Testing whether energies add for a cosh-type well on the line

(a) A particle on the line has H = −d²/dx² + V with V = (1/4) cosh²x − 20 sech²x − 6 sech⁴x (ħ²/2m = 1). E₀ is its lowest energy. The ground state has no node, so work among even states. Put y = sech²x ∈ (0, 1], so that y′ = −2y tanh x, tanh²x = 1 − y and V = 1/(4y) − 20y − 6y². Let e₁ and e₂ be the corresponding energies with V replaced by V₁ = 1/(4y) and by V₂ = −20y − 6y². Prove or refute the claim E₀ ≥ e₁ + e₂.
(b) As in (a), with V = (1/2) cosh²x − 20 sech²x − 6 sech⁴x (which becomes 1/(2y) − 20y − 6y²), V₁ = −6y² and V₂ = 1/(2y) − 20y.
(c) As in (a), with V = 2 cosh²x − 20 sech²x − 6 sech⁴x (which becomes 2/y − 20y − 6y²) and V₁ = 2/y.

Bounds are rounded outwards (lower ones down, upper ones up). Percentages and bounds on e₁ + e₂ come from the rounded numbers as printed.

(a) Adding the two Hamiltonians counts the kinetic energy twice, so the claim is not automatic. For real W(x), integrating ‖ψ′ + Wψ‖² by parts gives H = A†A + U, with A = d/dx + W and U = V + W′ − W². As A†A ≥ 0, H ≥ inf U, and a number lies under U if the difference can be written with no negative term.

For V₁. With W = (a + by) tanh x, U = 1/(4y) − a² + (a² − 2ab + a − 2b)y + (2ab − b² + 3b)y² + b²y³, and inf U is largest near a = 0.963 and b = −0.441. For W = (1 − y/2) tanh x,
  W′ = 2y − 3y²/2 and W² = 1 − 2y + 5y²/4 − y³/4
  U = 1/(4y) − 1 + 4y − 11y²/4 + y³/4
  y(U − 3/4) = 1/4 − 7y/4 + 4y² − 11y³/4 + y⁴/4 = (1 − y)[(9/4)(y − 1/3)² + (1/4)y²(1 − y)] ≥ 0
so e₁ ≥ 3/4 = 0.75.

For V₂. With W = (a + by) tanh x, U = −a² + (a² − 2ab + a − 2b − 20)y + (2ab − b² + 3b − 6)y² + b²y³, and inf U is largest near a = 4.58 and b = 0.478. For W = (73/16 + y/2) tanh x,
  W′ = 57y/16 + 3y²/2 and W² = 5329/256 − 4161y/256 − 69y²/16 − y³/4
  U = −5329/256 − 47y/256 − 3y²/16 + y³/4
  U + 629/30 = 577/3840 − 47y/256 − 3y²/16 + y³/4 = (y − 3/4)²(3/16 + y/4) + (43/960 − 11y/256) ≥ 0
so e₂ ≥ −629/30 > −20.97.

For V. The state ψ = (sech x)^a has ⟨yⁿ⁺¹⟩/⟨yⁿ⟩ = 2(a + n)/(2a + 2n + 1), and kinetic energy a²/(2a + 1). So ⟨H⟩ = a²/(2a + 1) + (2a − 1)/(8(a − 1)) − 40a/(2a + 1) − 24a(a + 1)/((2a + 1)(2a + 3)), which has a minimum near a = 4.99, and a = 5 gives E₀ ≤ 25/11 + 9/32 − 200/11 − 720/143 = −94553/4576 < −20.66.

So E₀ ≤ −20.66 < −20.22 ≤ e₁ + e₂, and the claim is false. Numerically (uncertified) e₁ ≈ 0.941, e₂ ≈ −20.945 and E₀ ≈ −20.663, so the sum is off by 13% of the zero-point energy (5.09).

(b) For V₁. With W = ay tanh x, U = −2ay + (−a² + 3a − 6)y² + a²y³, and inf U is largest near a = 2.38. For W = (5y/2) tanh x,
  W′ = 15y²/2 − 5y and W² = 25y²/4 − 25y³/4
  U = −5y − 19y²/4 + 25y³/4
  U + 31/8 = 31/8 − 5y − 19y²/4 + 25y³/4 = (25/4)y(y − 4/5)² + (21/4)(y − 6/7)² + 1/56 ≥ 0
so e₁ ≥ −31/8 > −3.88.

For V₂. With W = a tanh x, U = 1/(2y) − a² + (a² + a − 20)y, and inf U is largest near a = 4.07. For W = (49/12) tanh x,
  W′ = 49y/12 and W² = 2401/144 − 2401y/144
  U = 1/(2y) − 2401/144 + 109y/144
  y(U + 309/20) = 1/2 − 881y/720 + 109y²/144 = (109/144)(y − 4/5)² + (7/450 − y/80) ≥ 0
so e₂ ≥ −309/20 = −15.45.

For V. The state ψ = (sech x)^a has ⟨yⁿ⁺¹⟩/⟨yⁿ⟩ = 2(a + n)/(2a + 2n + 1), and kinetic energy a²/(2a + 1). So ⟨H⟩ = a²/(2a + 1) + (2a − 1)/(4(a − 1)) − 40a/(2a + 1) − 24a(a + 1)/((2a + 1)(2a + 3)), which has a minimum near a = 5.04, and a = 5 gives E₀ ≤ 25/11 + 9/16 − 200/11 − 720/143 = −46633/2288 < −20.38.

So E₀ ≤ −20.38 < −19.33 ≤ e₁ + e₂, and the claim is false. Numerically (uncertified) e₁ ≈ −3.342, e₂ ≈ −15.419 and E₀ ≈ −20.382, so the sum is off by 32% of the zero-point energy (5.12).

(c) For V₁. With W = a tanh x, U = 2/y − a² + (a² + a)y, and inf U is largest near a = 1.46. For W = (3/2) tanh x,
  W′ = 3y/2 and W² = 9/4 − 9y/4
  U = 2/y − 9/4 + 15y/4
  y(U − 129/40) = 2 − 219y/40 + 15y²/4 = (15/4)(y − 73/100)² + 13/8000 ≥ 0
so e₁ ≥ 129/40 > 3.22.

For V₂. With W = a tanh x, U = −a² + (a² + a − 20)y − 6y², and inf U is largest near a = 4.62. For W = (23/5) tanh x,
  W′ = 23y/5 and W² = 529/25 − 529y/25
  U = −529/25 + 144y/25 − 6y²
  U + 107/5 = 6/25 + 144y/25 − 6y² = (1 − y)(6/25 + 6y) ≥ 0
so e₂ ≥ −107/5 = −21.4.

For V. The state ψ = (sech x)^a has ⟨yⁿ⁺¹⟩/⟨yⁿ⟩ = 2(a + n)/(2a + 2n + 1), and kinetic energy a²/(2a + 1). So ⟨H⟩ = a²/(2a + 1) + (2a − 1)/(a − 1) − 40a/(2a + 1) − 24a(a + 1)/((2a + 1)(2a + 3)), which has a minimum near a = 5.28, and a = 5 gives E₀ ≤ 25/11 + 9/4 − 200/11 − 720/143 = −10693/572 < −18.69.

So E₀ ≤ −18.69 < −18.18 ≤ e₁ + e₂, and the claim is false. Numerically (uncertified) e₁ ≈ 3.634, e₂ ≈ −20.945 and E₀ ≈ −18.702, so the sum is off by 26% of the zero-point energy (5.30).